Consistent marginals for the spin-3/2 Heisenberg bond-alternating chain with biquadratic and bicubic exchange

Each cell n ∈ ℤ has spins aₙ and bₙ of length 3/2 (ħ = 1), and

H = Σₙ [aₙ·bₙ + 0.75 bₙ·aₙ₊₁ − 0.2 (aₙ·bₙ)² − 0.15 (bₙ·aₙ₊₁)² + 0.1 (aₙ·bₙ)³].

Bound the ground-state energy per cell, e, by requiring a cluster's density matrix to look translation invariant.

Gaps and percentages come from the printed, rounded numbers.

On the consecutive sites a₁, b₁, a₂, b₂, a₃ (written a₁…a₃), sharing each term equally among its copies gives

K = (1/2) (a₁·b₁ + a₂·b₂) + (3/8) (b₁·a₂ + b₂·a₃) − (1/10) [(a₁·b₁)² + (a₂·b₂)²] − (3/40) [(b₁·a₂)² + (b₂·a₃)²] + (1/20) [(a₁·b₁)³ + (a₂·b₂)³],

whose translates add up to H. The lowest sectors of K begin at −10.967 for total spin ½ (20 multiplets), −13.0811 for 3/2 (34) and −10.501 for 5/2 (36). So e ≥ −13.082 (bounds are verified and rounded outwards). Averaged over translations, the true state has the same reduced density matrix (marginal) on a₁b₁a₂ and a₂b₂a₃, and minimizing ⟨K⟩ under that condition raises the bound to −12.956. To see what matters, each row below requires one more operator to have the same mean on all its copies in the cluster. Each was picked for its gain and simplicity, from up to 13 tried at that step.

operator | copies' means in the previous optimal density matrix | e ≥ | part of the full gain so far
(aₙ·bₙ)² | 13.75, 12.89 | −12.961 | 96%
bₙ·aₙ₊₁ | −1.02, −1.17 | −12.957 | 99%

The multipliers of these conditions add terms that cancel between translates. Rounded, they give the certificate

K′ = 0.5 a₁·b₁ + 0.5 a₂·b₂ + 0.4 b₁·a₂ + 0.35 b₂·a₃ + 0.2 (a₁·b₁)² − 0.4 (a₂·b₂)² − 0.075 (b₁·a₂)² − 0.075 (b₂·a₃)² + 0.05 (a₁·b₁)³ + 0.05 (a₂·b₂)³.

The lowest sectors of K′ begin at −12.262 for total spin ½, −12.960 for 3/2 and −12.089 for 5/2. So e ≥ −12.960. The last row's −12.957 uses the multipliers before rounding, and the full −12.956 uses all the conditions, in separate certificates.

Matrix-product states of bond dimension χ give e ≤ −10.894 (χ = 2), −12.846 (χ = 4), −12.871 (χ = 8) and −12.880 (χ = 16 to 32). The best product state found has −8.705, so the correlation energy is about 4.175. The table's three lower bounds impose no condition, equal means for the terms of H, and equal marginals. The gap from the third to −12.880 is given relative to the correlation energy.

best cluster tried of each length | states | no condition | terms of H | marginals | gap | time
a₁b₁a₂ | 64 | −13.241 | −13.241 | −13.241 | 8.6% | 0.09 s
a₁…b₂ | 256 | −13.241 | −13.241 | −13.241 | 8.6% | 0.2 s
a₁…a₃ | 1024 | −13.082 | −12.956 | −12.956 | 1.8% | 0.5 s
a₁…b₃ | 4096 | −13.070 | −12.956 | −12.956 | 1.8% | 1 s

Hence −12.956 ≤ e ≤ −12.880. The lower bound comes from the marginals on a₁…b₃, by a separate certificate that is not printed. On a₁…b₃, operators outside H add nothing to the digits of −12.956.

uncertified mean | optimum on 5 spins | on 6 | trial state
aₙ·bₙ | −3.644 | −3.644 | −3.675
bₙ·aₙ₊₁ | −1.072 | −1.072 | −0.817
(aₙ·bₙ)² | 13.411 | 13.411 | 13.600
(bₙ·aₙ₊₁)² | 5.760 | 5.760 | 5.471
(aₙ·bₙ)³ | −49.611 | −49.611 | −50.512

The optimum has entropy 2.00 bits on a₁…a₃ but 2.28 on a₁b₁a₂, a drop that no translation-invariant state can have. On a₁…b₃ the drop is 0.64 bits.

With coefficient g on O = (aₙ·bₙ)³, equal marginals within a₁…b₃ and freshly optimized trial states with χ ≤ 16 give:

g | e ≥ | e ≤ | product state | gap | ⟨O⟩ at the optimum | in the trial state
0.05 | −10.552 | −10.407 | −7.601 | 5.2% | −45.941 | −47.903
0.1 | −12.956 | −12.880 | −8.705 | 1.8% | −49.611 | −50.515
0.15 | −15.477 | −15.433 | −9.809 | 0.78% | −51.045 | −51.469
0.2 | −18.048 | −18.019 | −10.913 | 0.41% | −51.695 | −51.919
0.3 | −23.249 | −23.234 | −13.120 | 0.15% | −52.233 | −52.315